BC¹⁰⁺ at a bond length of 6, lowest δ state: finding a lower bound with a short, complete proof

An electron moves around two fixed nuclei on the z axis: A, of charge 6, at z = −3, and B, of charge 5, at z = 3. Its distances are a from A and b from B. E is the lowest level with angular momentum 2 about the z axis. In atomic units, without the constant Coulomb energy between A and B,
  H = −∇²/2 + V, with V = −6/a − 5/b.
A large variational calculation gives a computed E, which guides the searches but is not used in the proofs. The task is to prove a lower bound without a basis set, and to find an upper bound.

Use the prolate spheroidal coordinates λ = (a + b)/6 and μ = (a − b)/6, and let p = λ² − μ², so that λ ≥ 1, −1 ≤ μ ≤ 1 and V = μ/(3p) − 11λ/(3p). The lowest state is unique and has no nodes beyond those that its symmetry forces, so it is χ times a function of λ and μ, where χ = (x + iy)². As ∇²χ = 0, ∇²(χf) = χΔf, where Δf = ∇²f + 2∇χ·∇f/χ. Then
  |∇λ|² = (λ² − 1)/(9p), |∇μ|² = (1 − μ²)/(9p), ∇λ·∇μ = 0, Δλ = 2λ/(3p), Δμ = −2μ/(3p).

The local energy of φ = χ exp(−S) is
  W = Hφ/φ = V + ΔS/2 − |∇S|²/2.
For any state ψ of this form, integration by parts gives ⟨ψ|H − W|ψ⟩ = ∫|∇ψ − ψ∇φ/φ|²/2 ≥ 0, so E ≥ inf W (Barta's inequality). Here S must be finite inside the region. It may have cusps, but no kink across a surface, which would add a delta function to W. To be checked by hand, the proof must be short, so allow at most 20 terms in the numerator of W minus a constant, as one fraction in λ and μ. Limits are for ε → 0⁺. Proved bounds are rounded outwards, the window comes from the printed bounds, and its percentage is rounded up.

A beam search adds simple terms to S one at a time, within that limit, with constants sized from the variational calculation. At each step it keeps up to three forms of S, judged by their gap to the computed E and the length of the numerator, and in all it tries about 50. The steps below retrace the start of the winning form, and show in hindsight that all but the last fall short of the final bound. Each new term is compared with others that are picked afterwards, from those that do clearly worse, or from the best few of those that are too long for the search.

Start with S = αλ + βμ, for which
  W = −α²(λ² − 1)/(18p) − β²(1 − μ²)/(18p) + (α − 11)λ/(3p) + (1 − β)μ/(3p).
A search over simple configurations finds a few that bound inf W from above.
  At λ = 1, μ = ε − 1 (at A), εW tends to C₁ = α/6 + β/6 − 2, which must not be negative.
  At λ = 1.2, μ = 1 (on the axis, 0.60 from B), W is W₁ = −α²/18 + 10α/11 − 25β/33 − 305/33.
So inf W ≤ W₁ + 50C₁/11 = −α²/18 + 5α/3 − 55/3 = −35/6 − (α − 15)²/18. Whatever the coefficients, that is at most −5.8.

Some candidates for a term γf, with all the coefficients optimized (computed):
  f | terms in the numerator | best γ | inf W
  μ/(3 + λ) | 17 | no gain (meaning under about 1% of what is left to gain)
  ln(1 + λ² − μ²) | 22 | 5.3 | −3.22
  1/(2 − μ) | 17 | −16 | −2.85
  μ² | 7 | −2.6 | −2.93
The winning form has f = 1/(2 − μ), for which Δf = (2(1 − μ²)/(2 − μ)³ − 6μ/(2 − μ)²)/(9p), so that S = αλ + βμ + γ/(2 − μ).
The winning form has one more term, μ², which raises inf W to about −2.842 (computed). But no short proof is found beyond this step, so stop here.
This step's optimum has α ≈ 6.34, β ≈ 7.74 and γ ≈ −16.5, and gives inf W ≈ −2.848. To leave room to round the coefficients, aim for E ≥ −2.85. No short proof of that is found, so settle for E ≥ −2.86.

Round the coefficients to fractions one at a time, optimizing the rest again. Repeat with larger denominators, and keep the shortest proof found. With S = 6.4λ + 7.8μ − 16.5/(2 − μ),
  p(V + 2.86) = 143λ²/50 − 11λ/3 + μ/3 − 143μ²/50
  pΔS/2 = 32λ/15 − 13μ/5 + 11μ/(2(2 − μ)²) − 11(1 − μ²)/(6(2 − μ)³)
  p|∇S|²/2 = 512(λ² − 1)/225 + (1 − μ²)(7.8 − 16.5/(2 − μ)²)²/18
The variables separate, as p(W + 2.86) = F + G with
  F = 512/225 − 23λ/15 + 263λ²/450
  G = −34μ/15 − 143μ²/50 + 11μ/(2(2 − μ)²) − 11(1 − μ²)/(6(2 − μ)³) − (1 − μ²)(7.8 − 16.5/(2 − μ)²)²/18
Numerically, F is lowest near λ = 1.31, at 1.2699, and G near μ = 0.75, at −1.2646. As p > 0, it is enough to prove F ≥ 1.267 and G ≥ −1.267.
Clearing the denominators of F,
  N = 9000(F − 1.267) = 9077 − 13800λ + 5260λ²
Put λ = 1 + w, with w ≥ 0. Then
  N = 537 − 3280w + 5260w²
    Its terms come closest to cancelling near w = 0.32, so try simple squares, including some that are small there, and choose among them by linear programming:
    = 41(5 − 16w)²/2 + 49/2 + 12w²
Clearing the denominators of G,
  M = 3000(1.267 + G)(2 − μ)⁴ = 13801 − 6052μ − 47901μ² + 20192μ³ + 42601μ⁴ − 19280μ⁵ + 1560μ⁶
Put μ = 1 − 2v, with 0 ≤ v ≤ 1. Then
  M = 4921 − 84172v + 395524v² − 231968v³ − 486384v⁴ + 317440v⁵ + 99840v⁶
    Its terms come closest to cancelling near v = 0.12, so try simple squares, including some that are small there, and choose among them by linear programming:
    = (6 − 55v + 56v²)²(609 + 934v)/6 + 1266(1 − 9v + 8v²)² + 2033v⁴(6 − 7v)² + 1 + 2v + 433v²/2 + 229v³/3 + 20v⁴/3 + 124v⁵/3 + 223v⁶
In the final forms, every term is a product of squares and of factors that are nonnegative in the allowed ranges, so W ≥ −2.86 everywhere, and E ≥ −2.86.

For an upper bound, try ψ = χP exp(−S), with S = αλ and P a polynomial. With the parameters optimized (computed), a constant polynomial gives −2.2784. Add up to three more terms, one at a time, for as long as each closes at least 5% of the gap to the computed E and leaves the working short.
For the first of them, 10 candidates are tried. The best, and a few of those that do clearly worse, would give:
  μ⁴: −2.5812
  λ: −2.2786
  μ³: −2.5646
  μ: −2.4086
Keep μ⁴.
The other nine are tried for the next term, and are listed in the same way:
  μ: −2.6576
  μ³: −2.7844
  λ³: −2.5812
Keep μ³.
The other eight are tried for the next term. The best, μ², would give −2.7849, which gains too little, so it is not kept.

Take S = 13λ/2 and P = 1 + 36μ⁴ − 27μ³. By the variational principle E ≤ ⟨WP² + |∇P|²/2⟩/⟨P²⟩, where ⟨X⟩ is the mean of X with weight |χ|² exp(−2S). Here
  W = V + ΔS/2 − |∇S|²/2 = (169 − 108λ + 24μ − 169λ²)/(72p)
  P² = 1 − 54μ³ + 72μ⁴ + 729μ⁶ − 1944μ⁷ + 1296μ⁸
  |∇P|²/2 = 9(81μ⁴ − 288μ⁵ + 175μ⁶ + 288μ⁷ − 256μ⁸)/(2p)
The volume element times |χ|² is proportional to (1 − μ²)²(λ² − 1)²(λ² − μ²), with μ from −1 to 1 and λ from 1 to ∞. Every integrand is then a polynomial times exp(−kλ), and the integrals Aₙ of λⁿ exp(−kλ) obey Aₙ = A₀ + nAₙ₋₁/k.
With the exact means, ⟨P²⟩ ≈ 25.3905 and ⟨WP² + |∇P|²/2⟩ ≈ −70.6373, which proves E ≤ −2.7820.

Together, −2.86 ≤ E ≤ −2.7820, a window of 0.078. The continuum for this symmetry starts at 0, so the state is bound, and the window is at most 2.9% of its binding energy.